Casimir bounds for Cr₈Ni₄ as a triangulated polyhedron with 12 vertices

Sites 1, 2, 3, 5, 8, 9, 10, 11 are Cr³⁺ (s = 3/2); sites 4, 6, 7, 12 are Ni²⁺ (s = 1). H = Σ J Sᵢ·Sⱼ over 30 bonds (model values, cm⁻¹):
J = 20 on 1–6, 2–4, 3–4, 3–6, 3–12, 4–5, 4–8, 5–6, 5–7, 6–11, 7–8, 7–9, 7–11, 8–12, 10–12, 11–12
J = 8 on 1–2, 1–3, 1–5, 2–3, 2–5, 8–9, 8–10, 9–10, 9–11, 10–11
J = −8 on 4–7, 4–12, 6–7, 6–12
Bound E₀, the lowest of its 5,308,416 energies, by splitting H into solvable pieces.

Bounds are rounded outwards (lower ones down, upper ones up). Gaps, the slack and its shares come from the printed numbers.

If H is a sum of pieces, E₀ is at least the sum of their lowest eigenvalues. S(A) sums the spins on the sites A, so S(A)² = Σ s(s+1) + 2Σ Sᵢ·Sⱼ. Two such spins of sizes a and b, coupled to c (written a ⊗ b → c), have S(A)·S(B) = [c(c+1) − a(a+1) − b(b+1)]/2. Images are under the 8 symmetries generated by (1 2)(4 6)(8 11), (3 5)(7 12)(9 10) and (1 10 2 9)(3 8 5 11)(4 7 6 12).

Minimizing each bond, E₀ ≥ −10×8×(3/2)×(3/2 + 1) − 16×20×1×(3/2 + 1) − 4×8×1×1 = −1132. That would need S₃·S(1,2,4,6,12) = −2×3.75 − 3×2.5 = −15, below its minimum −10.5.

A star is a site with some of its neighbours. A linear program shares the couplings among stars:
  4 S₃·S(1,2,4,6,12) ≥ −4×(3/2)×(6 + 1) = −42; likewise S₅·S(1,2,4,6,7), S₈·S(4,7,9,10,12) and S₁₁·S(6,7,9,10,12)
  4 S₁·S(2,3,5,6) ≥ −4×(3/2)×(11/2 + 1) = −39; likewise S₂·S(1,3,4,5), S₉·S(7,8,10,11) and S₁₀·S(8,9,11,12)
  16 S₄·S(2,3,5,8) ≥ −16×1×(6 + 1) = −112; likewise S₆·S(1,3,5,11), S₇·S(5,8,9,11) and S₁₂·S(3,8,10,11)
  −8 S₄·S₇ ≥ −8×1×1 = −8; likewise S₄·S₁₂, S₆·S₇ and S₆·S₁₂
Pairs in several pieces get their full J: 2×4 = 8 on 1–2, 1–3; 16 + 4 = 20 on 1–6, 3–4, 3–12 (and pairs equivalent by symmetry). So E₀ ≥ −4×42 − 4×39 − 4×112 − 4×8 = −804. No weights do better: ⟨Sᵢ·Sⱼ⟩ = −2.25 on 1–2; −2.75 on 1–3; −2 on 1–6; −1.75 on 3–4; −1.5 on 3–12; 1 on 4–7 (and images) obeys all such inequalities at this energy. But it makes S(1,2,3)² = 11.25 + 2×(−2.25 − 2×2.75) = −4.25, below its minimum 0.75.

Adding triangles:
  12 S₄·S(2,3,5,8) ≥ −12×1×(6 + 1) = −84; likewise S₆·S(1,3,5,11), S₇·S(5,8,9,11) and S₁₂·S(3,8,10,11)
  2 S(1,2,3)² ≥ 2×(1/2)×(3/2) = 1.5; likewise S(1,2,5)², S(8,9,10)² and S(9,10,11)²
  2 S(1,3,6)² ≥ 0 [8 images]
  4 S₄·S(3,8) ≥ −4×1×(3 + 1) = −16 [8 images]
  −8 S₄·S₇ ≥ −8×1×1 = −8; likewise S₄·S₁₂, S₆·S₇ and S₆·S₁₂
Pairs in several pieces get their full J: 2×4 = 8 on 1–2, 1–3; 12 + 2×4 = 20 on 1–6, 3–4, 3–12 (and pairs equivalent by symmetry). Subtract the squares' s(s+1) terms, 16×2 + 56×3.75 = 242. So E₀ ≥ −4×84 + 4×1.5 − 8×16 − 4×8 − 242 = −732. Bicliques such as S(3,5)·S(1,2,4,6) gain nothing.

S(A)², S(B)² and S(A)·S(B) commute, so mixed pieces are solvable too, bonded or not:
  −1.35 S₃·S(4,5,8,10,11) + 0.25 S(4,5,8,10,11)² is least at 3/2 ⊗ 4 → 11/2: −1.35×6 + 0.25×20 = −3.1 [8 images]
  −S₃·S(8…12) + 0.425 S(8…12)² is least at 3/2 ⊗ 1 → 5/2: −1.5 + 0.425×2 = −0.65 [4 images]
  −0.8 S(4,6)·S(7,9,10,12) + 0.4 S(4,6)² + 0.2 S(7,9,10,12)² is least at 2 ⊗ 4 → 6: −0.8×8 + 0.4×6 + 0.2×20 = 0 [2 images]
  −1.25 S₄·S(1,6,7,12) + 0.15 S(1,6,7,12)² is least at 1 ⊗ 7/2 → 9/2: −1.25×3.5 + 0.15×15.75 = −2.0125 [4 images]
  18.45 S₄·S(2,3,5,8) + 1.85 S(2,3,5,8)² is least at 1 ⊗ 4 → 3: 18.45×(−5) + 1.85×20 = −55.25 [4 images]
  −S₄·S(6,7,11,12) + 0.2 S(6,7,11,12)² is least at 1 ⊗ 5/2 → 7/2: −2.5 + 0.2×8.75 = −0.75 [4 images]
  1.6 S(1,2)·S(3,5) + 2.95 S(1,2)² − 1.85 S(3,5)² is least at 1 ⊗ 3 → 2: 1.6×(−4) + 2.95×2 − 1.85×12 = −22.7 [2 images]
  1.15 S₄·S(3,5,8) − 0.5 S(3,5,8)² is least at 1 ⊗ 9/2 → 7/2: 1.15×(−5.5) − 0.5×24.75 = −18.7 [4 images]
  −3.3 S(4,6)·S(7,12) + 0.95 S(4,6)² + 0.95 S(7,12)² is least at 2 ⊗ 2 → 4: −3.3×4 + 0.95×6 + 0.95×6 = −1.8
Pairs in several pieces get their full J: 5.9 + 2×0.85 + 0.4 = 8 on 1–2; 3.7 + 1.6 + 2×0.85 + 2×0.5 = 8 on 1–3; 0.85 + 0.4 − 1.25 = 0 on 1–4; 18.45 + 0.85 + 0.4 + 0.3 = 20 on 1–6; 0.5 + 0.3 − 0.8 = 0 on 1–7; 2×0.5 − 1 = 0 on 1–8, 3–7; 3.7 − 1 − 2×1.35 = 0 on 1–11; 18.45 + 1.15 + 0.85 + 0.5 + 0.4 − 1.35 = 20 on 3–4; 2×3.7 + 2×0.85 + 4×0.5 − 2×1 − 4×1.35 − 3.7 = 0 on 3–5; 2×3.7 + 4×0.5 − 4×1 − 4×1.35 = 0 on 3–8; 18.45 + 1.15 + 2×0.5 + 0.4 − 1 = 20 on 3–12; 1.9 + 0.8 + 3×0.4 + 2×0.3 − 2×1 − 2×1.25 = 0 on 4–6; 2×0.4 + 2×0.3 − 2×0.8 − 2×1 − 2×1.25 − 3.3 = −8 on 4–7 (and pairs equivalent by symmetry). Subtract the squares' s(s+1) terms, 45×3.75 + 14.1×2 = 196.95. So E₀ ≥ −8×3.1 − 4×0.65 − 4×2.0125 − 4×55.25 − 4×0.75 − 2×22.7 − 4×18.7 − 1.8 − 196.95 = −578.4.

Any state's mean energy bounds E₀ from above. A collinear state with 2, 3, 5, 8, 9, 11 down frustrates 1–6, 2–3, 2–5, 8–9, 9–11, 10–12 and gives −14×30 − 6×18 − 4×8 + 4×18 + 2×30 = −428. In a coupled state Sᵢ acts as gᵢS(A) (projection theorem), with g = 1 at first. Joining A to B adds the energy K times the product S(A)·S(B), where K = Σ J gᵢgⱼ over the bonds between them:
  Align S(3,8,11) to 9/2: g = 1/3.
  Align S(4,6,7) to 3: g = 1/3, inner bonds −2×8×1 = −16.
  S(3,8,11) with S₁₂, 9/2 ⊗ 1 → 7/2: product (15.75 − 24.75 − 2)/2 = −5.5, K = 3×20×(1/3) = 20, energy −110; g scales by (24.75 − 5.5)/15.75 = 11/9 and −2/9.
  S(3,8,11,12) with S₅, 7/2 ⊗ 3/2 → 5: product (30 − 15.75 − 3.75)/2 = 5.25, K = 0, energy 0; g scales by (15.75 + 5.25)/30 = 7/10 and 3/10.
  S₉ with S₁₀, 3/2 ⊗ 3/2 → 1: product (2 − 3.75 − 3.75)/2 = −2.75, K = 8, energy −22; g scales by 1/2 and 1/2.
  S₁ with S₂, 3/2 ⊗ 3/2 → 1: product (2 − 3.75 − 3.75)/2 = −2.75, K = 8, energy −22; g scales by 1/2 and 1/2.
  S(3,5,8,11,12) with S(9,10), 5 ⊗ 1 → 4: product (20 − 30 − 2)/2 = −6, K = 4×8×(77/270)×(1/2) + 20×(−7/45)×(1/2) = 406/135, energy −812/45; g scales by (30 − 6)/20 = 6/5 and −1/5.
  S(1,2) with S(4,6,7), 1 ⊗ 3 → 4: product (20 − 2 − 12)/2 = 3, K = 2×20×(1/3)×(1/2) = 20/3, energy 20; g scales by (2 + 3)/20 = 1/4 and 3/4.
  S(1,2,4,6,7) with S(3,5,8…12), 4 ⊗ 4 → 0: product (0 − 20 − 20)/2 = −20, K = 2×8×(1/8)×(77/225) + 2×8×(1/8)×(9/25) + 6×20×(1/4)×(77/225) + 3×20×(1/4)×(9/25) − 2×8×(−14/75)×(1/4) + 20×(−1/10)×(1/4) = 7793/450, energy −15586/45.
So E₀ ≤ −16 − 110 − 2×22 − 812/45 + 20 − 15586/45 = −514.4, with S = 0.

method | certified E₀ | relative gap to −545.37
30 bonds | ≥ −1132.00 | 108%
+ 376 stars | ≥ −804.00 | 47%
+ 20 triangles | ≥ −732.00 | 34%
+ 65 bicliques | ≥ −732.00 | 34%
33 pieces as above | ≥ −578.40 | 6.1%
best mixed pieces found on pairs, ≤ 6 connected sites, stars or bicliques (0.1 s) | ≥ −577.19 | 5.8%
SDP, ⟨O†O⟩ ≥ 0 for O linear in the spins (15 moments, <0.1 s) | ≥ −815.85 | 50%
SDP, O quadratic (360 moments, 0.2 s) | ≥ −553.84 | 1.6%
collinear | ≤ −428.00 | 22%
coupled | ≤ −514.40 | 5.7%
matrix-product state (80 multiplets kept, S = 0, 1 s) | ≤ −545.37 | 0

Uncertified ⟨Sᵢ·Sⱼ⟩, averaged over images, in the matrix-product state (coupled state in brackets): −2.58 (−2.75) on 1–2, −1.01 (−0.87) on 1–3, 0.01 (0.49) on 1–6, −1.69 (−1.76) on 3–4, −1.78 (−1.76) on 3–12, 0.87 (0.97) on 4–7. The last split's slack, −545.37 + 578.4 = 33.03, divides among its pieces by how far their means in that state (from unrounded correlations) exceed their minima:
piece | mean | minimum | share with images
−1.35 S₃·S(4,5,8,10,11) + 0.25 S(4,5,8,10,11)² | −1.79 | −3.1 | 32%
18.45 S₄·S(2,3,5,8) + 1.85 S(2,3,5,8)² | −53.23 | −55.25 | 24%
−S₃·S(8…12) + 0.425 S(8…12)² | 0.54 | −0.65 | 14%
1.15 S₄·S(3,5,8) − 0.5 S(3,5,8)² | −17.91 | −18.7 | 10%
1.6 S(1,2)·S(3,5) + 2.95 S(1,2)² − 1.85 S(3,5)² | −21.3 | −22.7 | 8%
−S₄·S(6,7,11,12) + 0.2 S(6,7,11,12)² | −0.33 | −0.75 | 5%
−3.3 S(4,6)·S(7,12) + 0.95 S(4,6)² + 0.95 S(7,12)² | −0.96 | −1.8 | 3%
−1.25 S₄·S(1,6,7,12) + 0.15 S(1,6,7,12)² | −1.82 | −2.0125 | 2%
−0.8 S(4,6)·S(7,9,10,12) + 0.4 S(4,6)² + 0.2 S(7,9,10,12)² | 0.22 | 0 | 1%
Rounding makes the shares total 99%.